Band bottom of a base-centred orthorhombic array of quantum dots with space group Cmcm

A particle in the infinite continuum has H = −∇²/(4π²) + V. The cell is spanned by perpendicular vectors of lengths 1, 0.8 and 1.25, with the extra translation (1/2, 1/2, 0). With centres in fractional coordinates, V = −8 in cubes of side 0.3 (parallel to the axes) centred at (0, 1/2, 0) and (0, 1/2, 1/2); V = −15 in cubes of side 0.22 (parallel to the axes) centred at (0.2, 1/4, 3/4), (0.2, 3/4, 1/4), (0.3, 1/4, 1/4) and (0.3, 3/4, 3/4); and V = 0 elsewhere. Bound its least energy E₀.

Bounds are rounded outwards (lower ones down, upper ones up), and each term in a sum's upper bound is rounded up. Percentage widths come from the printed numbers.

The cubes fill f = 4×0.3³ ≈ 0.1080 and 8×0.22³ ≈ 0.08518 of the cell. So ⟨V⟩ ≈ −2.142, its variance is σ² ≈ 21.49, and −15 ≤ E₀ ≤ −2.14. Wave vectors are listed in the reciprocal basis, so exp(2πi G·r) is periodic for integers G = (h, j, l) with h + j even, and |G|² = h² + 1.5625j² + 0.64l². The ground state is periodic, and every wave but the constant has kinetic energy t = |G|² ≥ 0.64. Temple's bound fails, since 0.64 − 15 doesn't exceed ⟨V⟩. Capping all those t at 0.64 lowers H to 0.64 + V minus 0.64 times the projector on the constant. So E is a lower bound if 0.64 + V − E is positive, with harmonic mean at least 0.64. At E = −14.42 that mean is 1/(0.108/7.06 + 0.08518/0.06 + 0.80682/15.06) ≈ 0.672.

The Fourier coefficients are V(G) = Σ V f F S, where F is the product of sin x/x at x = π × side × each Cartesian component of G, and S is the mean of exp(−2πi G·r) over the centres. Let w sum |V(G)|² over a set of equivalent G, so that by Parseval the w total σ². Among the first shells, it vanishes for (0, 0, 1), (2, 0, 1) and (0, 0, 3). Off the constant, H ≥ t − 15, so by the Schur complement any E below −14.36 with Σ w/(t − 15 − E) ≤ ⟨V⟩ − E is a lower bound. Try E = −14.37, with F and w calculated from unrounded values:

G | count | t | F | S | w | w/(t − 0.63) ≤
(0, 0, 2) | 2 | 2.56 | 0.662, 0.808 | 1, −1 | 0.425 | 0.221
(1, 1, 0) | 4 | 2.5625 | 0.673, 0.812 | −1, 0 | 1.353 | 0.701
(1, 1, 1) | 8 | 3.2025 | 0.611, 0.771 | 0, 0.309 | 0.741 | 0.289
(2, 0, 0) | 2 | 4 | 0.505, 0.711 | 1, −0.809 | 0.178 | 0.053
(1, 1, 2) | 8 | 5.1225 | 0.446, 0.656 | −1, 0 | 1.185 | 0.264

The remaining 17.61, or 82% of σ², has t ≥ 6.25 and adds at most 3.134. The total, 4.662, is under ⟨V⟩ − E ≥ 12.228, so E₀ ≥ −14.37, which beats −14.42.

Now keep all waves below t = Λ, and write [g] for a function's matrix in them. Schur's bound subtracts ([V²] − [V]²)/(Λ − 15 − E) from [V]. Capping the kinetic energy at Λ replaces [V] by [1/(Λ + V − E)]⁻¹ − Λ + E, since a positive g is at least [1/g]⁻¹. Either way, E is a lower bound if t plus that matrix has no eigenvalue below E.

waves | Λ | Ritz (upper) | Schur | capped | width/(⟨V⟩ − E₀) | time
1 | 0.640 | −2.14 | −15.92 | −14.42 | 245% | 3 ms
17 | 4 | −2.82 | −15.20 | −11.68 | 177% | 5 ms
43 | 8.32 | −4.24 | −12.97 | −9.42 | 103% | 9 ms
157 | 17.6 | −6.75 | −9.09 | −7.92 | 23% | 37 ms
399 | 33.3 | −7.08 | −7.66 | −7.51 | 8.6% | 0.2 s
979 | 61.6 | −7.15 | −7.36 | −7.33 | 3.6% | 2.0 s

So −7.33 ≤ E₀ ≤ −7.15. The table's percentages take ⟨V⟩ − E₀ as 5.008. From 157 waves on, the width falls about as Λ^−1.5. The Ritz state has kinetic energy 4.9, and 0.18% and 80% of its weight in the two sets of cubes, which fill 11% and 8.5%.

Second-order perturbation theory has Σw/t ≈ 0.166 + 0.528 + 0.231 + 0.045 + 0.231, plus at most 2.818. Its energy, in [−6.17, −3.34], is provably too high.

At other strengths:

V scaled by | ⟨V⟩ | capped, one wave | E₀ from 399 waves
−1 | 2.14 | 0.11 | [0.896, 0.948]
0.25 | −0.54 | −3.18 | [−0.749, −0.731]
1 | −2.14 | −14.42 | [−7.51, −7.08]
4 | −8.57 | −59.42 | [−50.3, −48.2]